Anticommutation bounds for the Kitaev–Ising model on a 12-site fragment of the honeycomb lattice

With Pauli matrices X, Y, Z on 12 sites, H is the sum of
−ZᵢZⱼ − 3XᵢXⱼ on i–j = 1–2, 3–6, 4–7, 9–10
−ZᵢZⱼ − 3YᵢYⱼ on i–j = 3–4, 5–8, 7–10, 9–11
−4ZᵢZⱼ on i–j = 2–3, 6–9, 7–8, 11–12
Bound its lowest eigenvalue E₀.

Bounds, including those on the stars' eigenvalues, are rounded outwards (lower ones down, upper ones up). Percentages come from the printed bounds.

The 20 terms alone give E₀ ≥ −8×1 − 8×3 − 4×4 = −48. If strings P anticommute in pairs, (Σ cP)² = Σ c². Split H into such groups, and add up their minima:
  −3X₃X₆ − 3Y₃Y₄ − 4Z₂Z₃ ≥ −√34
  −3X₄X₇ − 3Y₇Y₁₀ − 4Z₇Z₈ ≥ −√34
  −3X₉X₁₀ − 3Y₉Y₁₁ − 4Z₆Z₉ ≥ −√34
  the 11 terms left, one by one, ≥ −18
So E₀ ≥ −8×1 − 2×3 − 3×√34 − 4 ≥ −35.493.

Halving some terms between two groups does better:
  −3X₁X₂ − 2Z₂Z₃ ≥ −√13
  −Z₃Z₆ − 1.5Y₃Y₄ ≥ −√3.25
  −1.5X₃X₆ − Z₃Z₄ ≥ −√3.25
  −1.5X₃X₆ − 1.5Y₃Y₄ − 2Z₂Z₃ ≥ −√8.5
  −Z₄Z₇ − 1.5Y₇Y₁₀ ≥ −√3.25
  −1.5X₄X₇ − Z₇Z₁₀ ≥ −√3.25
  −1.5X₄X₇ − 1.5Y₇Y₁₀ − 2Z₇Z₈ ≥ −√8.5
  −3X₉X₁₀ − 1.5Y₉Y₁₁ − 4Z₆Z₉ ≥ −√27.25
  −3Y₅Y₈ − 2Z₇Z₈ ≥ −√13
  −1.5Y₉Y₁₁ − 4Z₁₁Z₁₂ ≥ −√18.25
  the 4 terms left, one by one, ≥ −4
So E₀ ≥ −4×1 − 2×√13 − 4×√3.25 − 2×√8.5 − √27.25 − √18.25 ≥ −33.746.

Or split H into stars, each with half of each of one site's bonds. Their lowest eigenvalues are at least −2 for {1,5,12}, −3.001 for {2,6,8,11}, −3.779 for {3,7,9} and −2.68 for {4,10}, so E₀ ≥ −34.701.

From above, take a stabilizer state with Z₁Z₂ = X₁X₂ = Z₃Z₄ = Y₃Y₄ = Z₅Z₈ = Y₅Y₈ = Z₇Z₁₀ = Y₇Y₁₀ = Z₉Z₁₁ = Z₆Z₉ = Z₁₁Z₁₂ = +1. The other 9 terms average 0, as each anticommutes with one of these (Z₃Z₆ with Y₃Y₄, X₃X₆ with Z₃Z₄, Z₄Z₇ with Y₃Y₄, X₄X₇ with Z₃Z₄, Z₉Z₁₀ with Y₇Y₁₀, X₉X₁₀ with Z₇Z₁₀, Y₉Y₁₁ with Z₆Z₉, Z₂Z₃ with X₁X₂, …). So E₀ ≤ −2×4 − 4×3 − 5×1 = −25.

A Lanczos vector on 4096 states certifies E₀ ≤ −30.68578. Relative to that upper bound, the groups are 10% off, the stars 13% and the stabilizer state 19%. A moment bound minimizes ⟨H⟩ requiring only ⟨O†O⟩ ≥ 0, for O in the span of 1 and:
  the 36 single Paulis (112 moments after symmetry): no gain over −48
  the 20 terms, knowing only which anticommute (Lovász): E₀ ≥ −32.867, 7.1% off
  the terms, with their true products (185 moments): E₀ ≥ −32.867, 7.1% off
  + all strings on a site or bond (713 moments, 0.2 s): E₀ ≥ −31.506, 2.7% off
  + products of touching terms (1215 moments, 0.8 s): E₀ ≥ −30.933, 0.81% off
  + products of any two terms (4200 moments, 18 s): E₀ ≥ −30.699, 0.043% off

Uncertified means of each type of term:
term | Lovász | last relaxation | a ground state
ZZ on 1–2, 3–6, 4–7, … | 0.866 | 0.775 | 0.774
XX | 0.637 | 0.542 | 0.540
ZZ on 3–4, 5–8, 7–10, … | 0.863 | 0.804 | 0.807
YY | 0.574 | 0.537 | 0.537
ZZ on 2–3, 6–9, 7–8, … | 0.714 | 0.715 | 0.715